Five spins coupled to two boson modes

X and Z are Pauli matrices, a string is a product of them, and a₁ and a₂ annihilate bosons. Enclose the lowest eigenvalue E₀ of
  (a) H = −2Z₁Z₄ − Z₁Z₅ − 3X₁ − 2X₂ − 2X₃ − 3X₄ − 2X₅ + a₁†a₁ + (a₁ + a₁†)(Z₁ + Z₂ + Z₃ + Z₅) + 2a₂†a₂ + (a₂ + a₂†)(Z₃ + Z₅)
  (b) H = −Z₁Z₄ + Z₁Z₅ − 2X₁ − X₂ − 3X₃ − 3X₄ − 3X₅ + 2a₁†a₁ + (a₁ + a₁†)(Z₁ + Z₂ + 2Z₃ + Z₅) + 4a₂†a₂ + (a₂ + a₂†)(Z₃ + Z₅)
  (c) H = −Z₁Z₄ − Z₁Z₅ − 2X₁ − 4X₂ − 3X₃ − 2X₄ − 4X₅ + 4a₁†a₁ + (a₁ + a₁†)(2Z₁ + Z₂ + Z₃ + Z₅) + a₂†a₂ + (a₂ + a₂†)(2Z₃ + 2Z₅)

Bounds are rounded outwards (lower ones down, upper ones up). Percentages come from the rounded numbers as printed.

(a) A mode of frequency ω that couples to a spin operator Q has ωa†a + (a + a†)Q = ω(a + Q/ω)†(a + Q/ω) − Q²/ω. The first term is nonnegative, and is dropped. Here Q²/ω is
  (Z₁ + Z₂ + Z₃ + Z₅)²/1 = 4 + 2Z₁Z₂ + 2Z₁Z₃ + 2Z₁Z₅ + 2Z₂Z₃ + 2Z₂Z₅ + 2Z₃Z₅, for a₁
  (Z₃ + Z₅)²/2 = 1 + Z₃Z₅, for a₂
so H ≥ −5 + K, with K = −2Z₁Z₄ − 3Z₁Z₅ − 3X₁ − 2X₂ − 2X₃ − 3X₄ − 2X₅ − 2Z₁Z₂ − 2Z₁Z₃ − 2Z₂Z₃ − 2Z₂Z₅ − 3Z₃Z₅. On any set of mutually anticommuting strings P, Σ⟨P⟩² ≤ 1, because the operator Σ⟨P⟩P has the mean Σ⟨P⟩² and squares to that same number. These inequalities can be added with weights. The weighted sets
  2 × {X₁, Z₁Z₂}
  2 × {X₁, Z₁Z₃}
  2 × {X₂, Z₂Z₃}
  3 × {Z₁Z₄, X₄}
  1 × {Z₁Z₅, X₁}
  2 × {Z₁Z₅, X₅}
  1 × {X₂, Z₂Z₅}
  1 × {X₅, Z₂Z₅}
  3 × {X₃, Z₃Z₅}
add up to 3⟨Z₁Z₄⟩² + 3⟨Z₁Z₅⟩² + 5⟨X₁⟩² + 3⟨X₂⟩² + 3⟨X₃⟩² + 3⟨X₄⟩² + 3⟨X₅⟩² + 2⟨Z₁Z₂⟩² + 2⟨Z₁Z₃⟩² + 2⟨Z₂Z₃⟩² + 2⟨Z₂Z₅⟩² + 3⟨Z₃Z₅⟩² ≤ 17. By Cauchy–Schwarz, with each squared coupling divided by its coefficient in that sum,
  ⟨K⟩² ≤ 17·(4/3 + 9/3 + 9/5 + 4/3 + 4/3 + 9/3 + 4/3 + 4/2 + 4/2 + 4/2 + 4/2 + 9/3) = 6154/15,
so E₀ ≥ −25.2551.

For an upper bound, give the spins (⟨Z⟩, ⟨X⟩) = (0.96, 0.28), (0.96, 0.28), (0.96, 0.28), (0.6, 0.8), (0.96, 0.28), so that ⟨Q⟩ is 3.84 for a₁ and 1.92 for a₂. A coherent state with a = −⟨Q⟩/ω adds −⟨Q⟩²/ω, and ⟨H⟩ = −2·0.96·0.6 − 0.96·0.96 − 3·0.28 − 2·0.28 − 2·0.28 − 3·0.8 − 2·0.28 − 14.7456 − 0.5·3.6864 = −23.5824.

Hence −25.2551 ≤ E₀ ≤ −23.5824, a gap of 7.1% of the trial energy's depth below the mean over all spin states with no bosons (at 0).

(b) Here Q²/ω is
  (Z₁ + Z₂ + 2Z₃ + Z₅)²/2 = 7/2 + Z₁Z₂ + 2Z₁Z₃ + Z₁Z₅ + 2Z₂Z₃ + Z₂Z₅ + 2Z₃Z₅, for a₁
  (Z₃ + Z₅)²/4 = 1/2 + (1/2)Z₃Z₅, for a₂
so H ≥ −4 + K, with K = −Z₁Z₄ − 2X₁ − X₂ − 3X₃ − 3X₄ − 3X₅ − Z₁Z₂ − 2Z₁Z₃ − 2Z₂Z₃ − Z₂Z₅ − (5/2)Z₃Z₅. The weighted sets
  1 × {X₁, Z₁Z₂}
  1 × {X₁, Z₁Z₃}
  1 × {X₃, Z₁Z₃}
  1 × {X₂, Z₂Z₃}
  1 × {X₃, Z₂Z₃}
  2 × {Z₁Z₄, X₄}
  1 × {X₅, Z₂Z₅}
  1 × {X₃, Z₃Z₅}
  2 × {X₅, Z₃Z₅}
add up to 2⟨Z₁Z₄⟩² + 2⟨X₁⟩² + ⟨X₂⟩² + 3⟨X₃⟩² + 2⟨X₄⟩² + 3⟨X₅⟩² + ⟨Z₁Z₂⟩² + 2⟨Z₁Z₃⟩² + 2⟨Z₂Z₃⟩² + ⟨Z₂Z₅⟩² + 3⟨Z₃Z₅⟩² ≤ 11. By Cauchy–Schwarz,
  ⟨K⟩² ≤ 11·(1/2 + 4/2 + 1 + 9/3 + 9/2 + 9/3 + 1 + 4/2 + 4/2 + 1 + (25/4)/3) = 2915/12,
so E₀ ≥ −19.5858.

For an upper bound, give the spins (⟨Z⟩, ⟨X⟩) = (−0.96, 0.28), (−0.96, 0.28), (−0.96, 0.28), (−0.28, 0.96), (−0.8, 0.6), so that ⟨Q⟩ is −4.64 for a₁ and −1.76 for a₂. Then ⟨H⟩ = −(−0.96)·(−0.28) + (−0.96)·(−0.8) − 2·0.28 − 0.28 − 3·0.28 − 3·0.96 − 3·0.6 − 0.5·21.5296 − 0.25·3.0976 = −17.4.

Hence −19.5858 ≤ E₀ ≤ −17.4, a gap of 13% of the trial energy's depth below the mean over all spin states with no bosons (at 0).

(c) Here Q²/ω is
  (2Z₁ + Z₂ + Z₃ + Z₅)²/4 = 7/4 + Z₁Z₂ + Z₁Z₃ + Z₁Z₅ + (1/2)Z₂Z₃ + (1/2)Z₂Z₅ + (1/2)Z₃Z₅, for a₁
  (2Z₃ + 2Z₅)²/1 = 8 + 8Z₃Z₅, for a₂
so H ≥ −39/4 + K, with K = −Z₁Z₄ − 2Z₁Z₅ − 2X₁ − 4X₂ − 3X₃ − 2X₄ − 4X₅ − Z₁Z₂ − Z₁Z₃ − (1/2)Z₂Z₃ − (1/2)Z₂Z₅ − (17/2)Z₃Z₅. The weighted sets
  2 × {X₂, Z₁Z₂}
  1 × {X₁, Z₁Z₃}
  1 × {X₂, Z₂Z₃}
  2 × {Z₁Z₄, X₄}
  2 × {Z₁Z₅, X₁}
  1 × {X₂, Z₂Z₅}
  4 × {X₃, Z₃Z₅}
  5 × {X₅, Z₃Z₅}
add up to 2⟨Z₁Z₄⟩² + 2⟨Z₁Z₅⟩² + 3⟨X₁⟩² + 4⟨X₂⟩² + 4⟨X₃⟩² + 2⟨X₄⟩² + 5⟨X₅⟩² + 2⟨Z₁Z₂⟩² + ⟨Z₁Z₃⟩² + ⟨Z₂Z₃⟩² + ⟨Z₂Z₅⟩² + 9⟨Z₃Z₅⟩² ≤ 18. By Cauchy–Schwarz,
  ⟨K⟩² ≤ 18·(1/2 + 4/2 + 4/3 + 16/4 + 9/4 + 4/2 + 16/5 + 1/2 + 1 + (1/4)/1 + (1/4)/1 + (289/4)/9) = 2278/5,
so E₀ ≥ −31.0948.

For an upper bound, give the spins (⟨Z⟩, ⟨X⟩) = (−0.96, 0.28), (−0.6, 0.8), (−0.96, 0.28), (−0.28, 0.96), (−0.96, 0.28), so that ⟨Q⟩ is −4.44 for a₁ and −3.84 for a₂. Then ⟨H⟩ = −(−0.96)·(−0.28) − (−0.96)·(−0.96) − 2·0.28 − 4·0.8 − 3·0.28 − 2·0.96 − 4·0.28 − 0.25·19.7136 − 14.7456 = −28.5044.

Hence −31.0948 ≤ E₀ ≤ −28.5044, a gap of 9.1% of the trial energy's depth below the mean over all spin states with no bosons (at 0).